Casimir inequalities for a spin-½ Heisenberg strip with three sites, one triangle and one pentagon per cell

Each cell n ∈ ℤ has spins aₙ, bₙ and cₙ of length ½ (ħ = 1), and

H = Σₙ [2 (aₙ·bₙ + bₙ·bₙ₊₁ + cₙ·cₙ₊₁) + 3 (aₙ·cₙ + cₙ·aₙ₊₁)].

Bound the ground-state energy per cell, e, in exact rationals by adding angular momenta.

Bounds and percentage ranges are rounded outwards (lower ends down, upper ends up), but a fraction's decimal after ≈ is rounded to the nearest. The gap and percentages come from the printed bounds.

Averaged over n, let x = ⟨aₙ·bₙ⟩, y = ⟨aₙ·cₙ + cₙ·aₙ₊₁⟩/2, z = ⟨bₙ·bₙ₊₁⟩ and u = ⟨cₙ·cₙ₊₁⟩, so that e = 2x + 6y + 2z + 2u. A block here is two groups of spins, with one coupling inside each and one between them. The pairs in a group of total length A add up to [A(A + 1) − Σs(s + 1)]/2, and groups of lengths A ≥ B have a scalar product in [−B(A + 1), AB]. A block's lowest level, averaged over its images under the lattice's symmetries, is a linear inequality on the means, and a linear program combines these.

Single bonds give x ≥ −3/4, y ≥ −3/4, z ≥ −3/4 and u ≥ −3/4, so e ≥ −3/2 − 9/2 − 3/2 − 3/2 = −9.

Blocks of three spins:
- b₂·(b₁ + a₂) ≥ −½×(1 + 1), so x + z ≥ −1 (the last optimum had −3/2).
- c₁·(a₁ + a₂) ≥ −½×(1 + 1), so y ≥ −1/2 (was −3/4).
- (c₁ + a₂ + c₂)² ≥ 3/4 (spin ½ or more) puts its three pairs' sum at or above (3/4 − 3×3/4)/2, so 2y + u ≥ −3/4 (was −9/4).
Then e = 2(x + z) + 2y + 2(2y + u) ≥ −2 − 1 − 3/2 = −9/2 = −4.5. An optimal point is x = −1/2, y = −1/2, z = −1/2, u = 1/4.

Blocks of four spins:
- a₂·(c₁ + b₂ + c₂) ≥ −½×(3/2 + 1), so x + 2y ≥ −5/4 (was −3/2).
- b₂·(b₁ + a₂ + b₃) ≥ −½×(3/2 + 1), so x + 2z ≥ −5/4 (was −3/2).
Then e = (x + 2y) + (x + 2z) + 2(2y + u) ≥ −5/4 − 5/4 − 3/2 = −4. An optimal point is x = −3/4, y = −1/4, z = −1/4, u = −1/4. Such blocks of five or six gain nothing in x, y, z and u alone.

Bring in the uncoupled p = ⟨bₙ·cₙ + cₙ·bₙ₊₁⟩/2, which must cancel in the end:
- With c₁ + b₂ + c₂ of length ½ or 3/2, 3 a₂·(c₁ + b₂ + c₂) + c₁·b₂ + c₁·c₂ + b₂·c₂ is at least −9/4 − 3/4 = −3 or −15/4 + 3/4 = −3, so 3x + 6y + u + 2p ≥ −3.
- b₂·(b₁ + b₃) ≥ −½×(1 + 1), so z ≥ −1/2.
- With b₁ + b₂ of length 0 or 1, −2 c₁·(b₁ + b₂) + b₁·b₂ is at least 0 − 3/4 = −3/4 or −1 + 1/4 = −3/4, so z − 4p ≥ −3/4.
Then e = (1/2)(3x + 6y + u + 2p) + (1/2)(x + 2z) + (3/2)(2y + u) + (3/4)z + (1/4)(z − 4p) ≥ −3/2 − 5/8 − 9/8 − 3/8 − 3/16 = −61/16 = −3.8125. An optimal point is x = −1/4, y = −13/32, z = −1/2, u = 1/16, p = 1/16.

Bring in the uncoupled q = ⟨aₙ·bₙ₊₁ + bₙ·aₙ₊₁⟩/2 and r = ⟨bₙ·bₙ₊₂⟩, which must cancel in the end:
- With b₁ + a₂ + b₃ of length ½ or 3/2, 3 b₂·(b₁ + a₂ + b₃) + b₁·a₂ + b₁·b₃ + a₂·b₃ is at least −9/4 − 3/4 = −3 or −15/4 + 3/4 = −3, so 3x + 6z + 2q + r ≥ −3.
- With c₁ + a₂ of length 0 or 1, −2 b₁·(c₁ + a₂) + c₁·a₂ is at least 0 − 3/4 = −3/4 or −1 + 1/4 = −3/4, so y − 2p − 2q ≥ −3/4.
- b₁·b₃ ≤ ½×½, so r ≤ 1/4.
Then e = (4/9)(3x + 6y + u + 2p) + (2/9)(3x + 6z + 2q + r) + (14/9)(2y + u) + (2/9)(y − 2p − 2q) + (5/9)z + (1/9)(z − 4p) − (2/9)r ≥ −4/3 − 2/3 − 7/6 − 1/6 − 5/18 − 1/12 − 1/18 = −15/4 = −3.75. An optimal point is x = −1/8, y = −1/2, z = −1/2, u = 1/4, p = 1/16, q = 1/16, r = 1/4.

All two-group blocks of up to six among seven consecutive spins (ordered a₁, b₁, c₁, a₂, …), with 13 unknowns, give e ≥ −86/23 ≈ −3.7391 from 7 inequalities, a separate certificate that is not printed. The uncoupled p, q and r were picked with hindsight, by trying subsets of the means in this program's certificate.

From above, take products of blocks in which two groups at full length are coupled to their least total spin. The projection theorem gives the moments, and a bond between blocks has their product. Periods of 1, 2 and 3 cells were searched.
- Single spins, repeated every two cells: point a₁, a₂, b₂ up and b₁, c₁, c₂ down. Then x = (−1/4 + 1/4)/2 = 0, y = −1/4, z = −1/4 and u = 1/4, so e ≤ −3/2 = −1.5.
- Pairs, repeated every two cells: couple b₁ with b₂ to a singlet, so that ⟨b₁·b₂⟩ = −3/4; likewise c₁ with a₂; likewise c₂ with a₃. Then x = 0, y = (−2×3/4 + 2×0)/4 = −3/8, z = (−3/4 + 0)/2 = −3/8 and u = 0, so e ≤ −3.
- Up to five spins: nothing lower was found.

Numerically, weighted clusters of 13 spins certify e ≥ −3.445 (1 s for the best cluster tried), and a matrix-product state of bond dimension 32 certifies e ≤ −3.352 (2 s). The gap between the rational bounds −86/23 (from all two-group blocks) and −3 is 0.739, about 22% of |e| ≈ 3.352. By the numerical bounds, the rational lower bound's own error is 39 to 53% of that gap.

The matrix-product state has x = −0.1730, y = −0.3835, z = −0.4039, u = 0.0511, p = 0.0319, q = 0.0599 and r = 0.1624 (uncertified). Its excess over −15/4 is the sum of each inequality's slack times its multiplier:

inequality | slack | multiplier | product
3x + 6y + u + 2p ≥ −3 | 0.2949 | 4/9 | 0.1311
3x + 6z + 2q + r ≥ −3 | 0.3398 | 2/9 | 0.0755
2y + u ≥ −3/4 | 0.0341 | 14/9 | 0.0530
y − 2p − 2q ≥ −3/4 | 0.1829 | 2/9 | 0.0406
z ≥ −1/2 | 0.0961 | 5/9 | 0.0534
z − 4p ≥ −3/4 | 0.2185 | 1/9 | 0.0243
r ≤ 1/4 | 0.0876 | 2/9 | 0.0195

These products, from the rounded means, add up to 0.3974.

With coupling J on the x, z and u bonds, e = Jx + 6y + Jz + Ju. Keep to coupled pairs. Other blocks then matter too:
- c₂·(c₁ + c₃) ≥ −½×(1 + 1), so u ≥ −1/2.

J | optimal x, y, z, u | e ≥
0 to 2 | −1/4, −1/2, −1/2, 1/4 | −3 − (1/2)J
2 to 3 | −3/4, −1/4, −1/4, −1/4 | −3/2 − (5/4)J
3 to 12 | −3/4, −1/8, −1/4, −1/2 | −3/4 − (3/2)J